Testing second-order perturbation theory for a quadratic-plus-quartic potential in three dimensions

(a) A particle in three dimensions has H = −∇² + V with V = r⁴/2 + 4r² (ħ²/2m = 1). E₀ is its lowest energy with angular momentum ℓ = 2. Let C be the energy through second order in P = r⁴/2. First order is too high and the second-order term is negative, which suggests E₀ ≥ C. Prove or refute this.
(b) As in (a), with V = r⁴ + 4r² and P = r⁴.

Bounds are rounded outwards (lower ones down, upper ones up), and in the proof C is rounded towards E₀. Gaps and percentages come from the rounded numbers as printed.

(a) Writing ψ = r²Yf(r), with Y a spherical harmonic, makes f a radial function in 7 dimensions, with ∇²f = f″ + 6f′/r and weight r⁶.

Without P the state is φ = e^(−r²), at energy 14. Averaging over the normalized φ², ⟨rⁿ⁺²⟩/⟨rⁿ⟩ = (n + 7)/4, so ⟨r²⟩ = 7/4, ⟨r⁴⟩ = 63/16, ⟨r⁶⟩ = 693/64 and ⟨r⁸⟩ = 9009/256. Then the first order is ⟨r⁴/2⟩ = 63/32. The correction gφ solves −∇²g + 4rg′ = 63/32 − r⁴/2, and matching powers gives g = −r⁴/32 − 9r²/64. The second order is
  ⟨g(P − 63/32)⟩ = ⟨−r⁸/64 − 9r⁶/128 + 63r⁴/1024 + 567r²/2048⟩ = −9009/16384 − 6237/8192 + 3969/16384 + 3969/8192 = −1197/2048
so C = 14 + 63/32 − 1197/2048 = 31507/2048 < 15.385.

For real W(r), integrating ‖f′ + Wf‖² by parts gives H = A†A + U, with A = d/dr + W and U = V + div W − W², where div W = W′ + 6W/r (it is enough to treat f that vanish near r = 0). As A†A ≥ 0, E₀ ≥ inf U, and a number lies under U if the difference can be written with no negative term. With W = br² + ar, U = (1/2 − b²)r⁴ − 2abr³ + (4 − a²)r² + 8br + 7a, and inf U is largest near a = 2.21 and b = 0.136. For W = 11r²/80 + 221r/100,
  div W = 11r/10 + 1547/100 and W² = 121r⁴/6400 + 2431r³/4000 + 48841r²/10000
  U = 3079r⁴/6400 − 2431r³/4000 − 8841r²/10000 + 11r/10 + 1547/100
  U − 617/40 = r(r − 4/3)²(3079r/6400 + 4051/6000) + (229/3750)(r − 5/6)² + r/675 + 7/2700 ≥ 0
so E₀ ≥ 617/40 = 15.425. That exceeds C, so the claim is true here.

Upper bound. The mean energy of any trial state is at least E₀. The state f = e^(−ar²/2) has ⟨rⁿ⁺²⟩/⟨rⁿ⟩ = (n + 7)/(2a), and kinetic energy 7a/2. So ⟨H⟩ = 7a/2 + 63/(8a²) + 14/a, which has a minimum near a = 2.42, and a = 12/5 gives E₀ ≤ 42/5 + 175/128 + 35/6 = 29953/1920 < 15.601.

So 15.425 ≤ E₀ ≤ 15.601, a gap of 1.1% of the height above the bottom of the well. Numerically (uncertified) E₀ ≈ 15.5892. On the same scale the lower bound misses it by 1.1%, and the upper by 0.076%. C ≈ 15.3843 lies below the numerical E₀ by 1.3% of that scale.

(b) Without P the state is φ = e^(−r²), at energy 14. Averaging over the normalized φ², ⟨rⁿ⁺²⟩/⟨rⁿ⟩ = (n + 7)/4, so ⟨r²⟩ = 7/4, ⟨r⁴⟩ = 63/16, ⟨r⁶⟩ = 693/64 and ⟨r⁸⟩ = 9009/256. Then the first order is ⟨r⁴⟩ = 63/16. The correction gφ solves −∇²g + 4rg′ = 63/16 − r⁴, and matching powers gives g = −r⁴/16 − 9r²/32. The second order is
  ⟨g(P − 63/16)⟩ = ⟨−r⁸/16 − 9r⁶/32 + 63r⁴/256 + 567r²/512⟩ = −9009/4096 − 6237/2048 + 3969/4096 + 3969/2048 = −1197/512
so C = 14 + 63/16 − 1197/512 = 7987/512 < 15.600.

With W = ar, U = r⁴ + (4 − a²)r² + 7a, and inf U is largest near a = 2.59. For W = 5r/2,
  div W = 35/2 and W² = 25r²/4
  U = r⁴ − 9r²/4 + 35/2
  U − 1039/64 = r⁴ − 9r²/4 + 81/64 = (r² − 9/8)² ≥ 0
so E₀ ≥ 1039/64 > 16.234. That exceeds C, so the claim is true here.

Upper bound. The state f = e^(−ar²/2) has ⟨rⁿ⁺²⟩/⟨rⁿ⟩ = (n + 7)/(2a), and kinetic energy 7a/2. So ⟨H⟩ = 7a/2 + 63/(4a²) + 14/a, which has a minimum near a = 2.71, and a = 8/3 gives E₀ ≤ 28/3 + 567/256 + 21/4 = 12901/768 < 16.799.

A more flexible state does better. Take f = (1 + r²/2)φ with φ = e^(−13r²/8), so that f′/φ = −13r³/8 − 9r/4. Averaging over the normalized φ², ⟨rⁿ⁺²⟩/⟨rⁿ⟩ = 2(n + 7)/13, so ⟨r²⟩ = 14/13, ⟨r⁴⟩ = 252/169, ⟨r⁶⟩ = 5544/2197 and ⟨r⁸⟩ = 11088/2197. Then
  norm = ⟨r⁴/4 + r² + 1⟩ = 63/169 + 14/13 + 1 = 414/169
  kinetic = ⟨169r⁶/64 + 117r⁴/16 + 81r²/16⟩ = 693/104 + 567/52 + 567/104 = 1197/52
  potential = ⟨r⁸/4 + 2r⁶ + 5r⁴ + 4r²⟩ = 2772/2197 + 11088/2197 + 1260/169 + 56/13 = 39704/2197
and E₀ ≤ (1197/52 + 39704/2197)/(414/169) < 16.774.

So 16.234 ≤ E₀ ≤ 16.774, a gap of 3.2% of the height above the bottom of the well. Numerically (uncertified) E₀ ≈ 16.7722. On the same scale the lower bound misses it by 3.2%, and the upper bounds 16.799 and 16.774 by 0.16% and 0.011%. C ≈ 15.5996 lies below the numerical E₀ by 7.0% of that scale.